TM gap above band 6 of a square photonic crystal of round rods, with plane group p4

Light in the plane of an infinite crystal obeys −∇²E = (2πν)² εE, for the field perpendicular to the plane, where ν is 1 over the vacuum wavelength. The cell is spanned by perpendicular vectors of length 1. With centres in fractional coordinates, ε = 12 in discs of radius 0.05 centred at (0, 1/2) and (1/2, 0); ε = 12 in discs of radius 0.1 centred at (0.15, 3/4), (1/4, 0.15), (3/4, 0.85) and (0.85, 1/4); and ε = 1 elsewhere. Bound max ν₆(k) and min ν₇(k) over the Brillouin zone.

Bounds, including that on |k|, are rounded outwards (lower ones down, upper ones up). So are the percentages that bound gap/midgap, which come from the printed bounds on ν.

Wave vectors are listed in the reciprocal basis, so exp(2πi G·r) is periodic for integers G = (h, j), and |G|² = h² + j². The discs fill f = 2×π×0.05² ≈ 0.01571 and 4×π×0.1² ≈ 0.12566 of the cell. So ε has mean 2.555 and Fourier coefficients 11 × Σ f F S, where F = 2J₁(x)/x at x = 2π|G| × radius, and S is the mean of exp(−2πi G·r) over the centres. These are the first few, with each entry calculated from unrounded values:

G | G² | x | F | S | coefficient
(1, 0) | 1 | 0.31, 0.63 | 0.988, 0.951 | 0, 0.294 | 0.387
(1, 1) | 2 | 0.44, 0.89 | 0.976, 0.904 | −1, 0 | −0.169
(2, 0) | 4 | 0.63, 1.26 | 0.951, 0.815 | 1, −0.655 | −0.573
(2, 1) | 5 | 0.70, 1.40 | 0.940, 0.773 | 0, 0.182 | 0.194
(1, 2) | 5 | 0.70, 1.40 | 0.940, 0.773 | 0, −0.769 | −0.822
(2, 2) | 8 | 0.89, 1.78 | 0.904, 0.654 | 1, 0.309 | 0.436
(3, 0) | 9 | 0.94, 1.88 | 0.893, 0.617 | 0, −0.476 | −0.406

Write [g] for a function's matrix in the kept plane waves. Ritz's method, with [ε], gives upper bounds. By Cauchy–Schwarz, multiplication by a positive g is at least the operator that is [1/g]⁻¹ on those waves and 0 on the rest. Apply that to g = c − ε, with a constant c > 12. The omitted waves then decouple and see ε = c. So replacing [ε] by c − [1/g]⁻¹ gives lower bounds, so long as each omitted wave has |k + G|² ≥ cν².

Symmetry and time reversal leave 1/4 of the zone, a triangle with corners Γ = (0, 0), M = (1/2, 1/2) and M′ = (1/2, −1/2). There |k| ≤ 0.708, so c = (least omitted |G| − 0.708)²/0.99², rounded down, serves up to ν = 0.99. Where a coarse search puts the edges:

waves | next G² | c | ν₆ at M | ν₇ at M | time
13 | 5 | 2.38 | ≤ 0.930, no lower bound | ≤ 1.050, no lower bound | 4 ms
45 | 16 | 11 | ≤ 0.830, no lower bound | ≤ 0.876, no lower bound | 6 ms
137 | 45 | 36.7 | [0.773, 0.798] | [0.8445, 0.8536] | 47 ms
349 | 113 | 100 | [0.7890, 0.7928] | [0.8503, 0.8522] | 0.3 s

With 349 waves, the symmetry points and corners have:

k | vacuum ν² | ν₆ | ν₇
Γ | 0, 1 (×4), 2 (×4) | [0.748, 0.752] | [0.917, 0.922]
X = (1/2, 0) | 1/4 (×2), 5/4 (×4), 9/4 (×2) | [0.785, 0.789] | [0.861, 0.865]
M | 1/2 (×4), 5/2 (×8) | [0.789, 0.793] | [0.850, 0.853]

The quadratic form is convex in k. So on a triangle, the top Ritz value in the centre's six lowest states is greatest at a corner, and bounds ν₆ from above. Five triangles give ν₆ ≤ 0.8255:

corners | its ν there
Γ, (1/4, 1/4), (1/4, 0) | 0.7597, 0.7942, 0.7756
Γ, (1/2, 0), (1/4, −1/4) | 0.7725, 0.8251, 0.7872
(1/4, −1/4), (1/2, 0), M′ | 0.7956, 0.8041, 0.8239
(1/4, 0), (1/4, 1/4), (1/2, 0) | 0.7763, 0.7915, 0.8090
(1/4, 1/4), M, (1/2, 0) | 0.7959, 0.8255, 0.8066

For ν₇, take the lower-bound form, replace it by its tangent in k at the centre, and add a large penalty, of rank six, on its own six lowest states there. The least eigenvalue is then at most ν₇², and concave in k, so it's least at a corner. Five triangles give ν₇ ≥ 0.8096:

corners | its ν there
Γ, (1/4, 1/4), (1/2, 0) | 0.8922, 0.8570, 0.8159
Γ, (1/2, 0), (1/4, −1/4) | 0.8916, 0.8198, 0.8586
(1/4, −1/4), (1/2, −1/4), M′ | 0.8514, 0.8516, 0.8288
(1/4, −1/4), (1/2, 0), (1/2, −1/4) | 0.8566, 0.8392, 0.8500
(1/4, 1/4), M, (1/2, 0) | 0.8525, 0.8096, 0.8164

Now bisect the worst cell repeatedly, each half keeping its parent's bound if that is better.

triangles | max ν₆ ≤ | min ν₇ ≥ | gap/midgap ≥ | time
1 + 1 | 0.9070 | 0.6536 | not proved | 79 ms
5 + 5 | 0.8255 | 0.8096 | not proved | 0.5 s
20 + 20 | 0.7983 | 0.8474 | 5.9% | 1.7 s
80 + 80 | 0.7930 | 0.8503 | 6.9% | 8.7 s

So 0.7930 < ν < 0.8503 has no TM mode. Conversely ν₆ ≥ 0.7890 at M and ν₇ ≤ 0.8522 there too, which encloses both edges and limits the ratio to 7.8%. Before rounding, the cutoff's uncertainty in those two levels makes up nearly all of the enclosures' combined width. Those two Ritz states hold 79% and 44% of their electric energy where ε = 12.

TE modes fill this gap: band 4 runs from below 0.633 at M to above 0.888 at X = (1/2, 0).

With 145 waves and other sizes:

radius | max ν₆ | min ν₇
0.035, 0.085 | [0.871, 0.922] | [0.879, 0.922]
0.045, 0.095 | [0.795, 0.836] | [0.854, 0.867]
0.055, 0.105 | [0.733, 0.763] | [0.823, 0.838]
0.065, 0.115 | [0.681, 0.703] | [0.781, 0.803]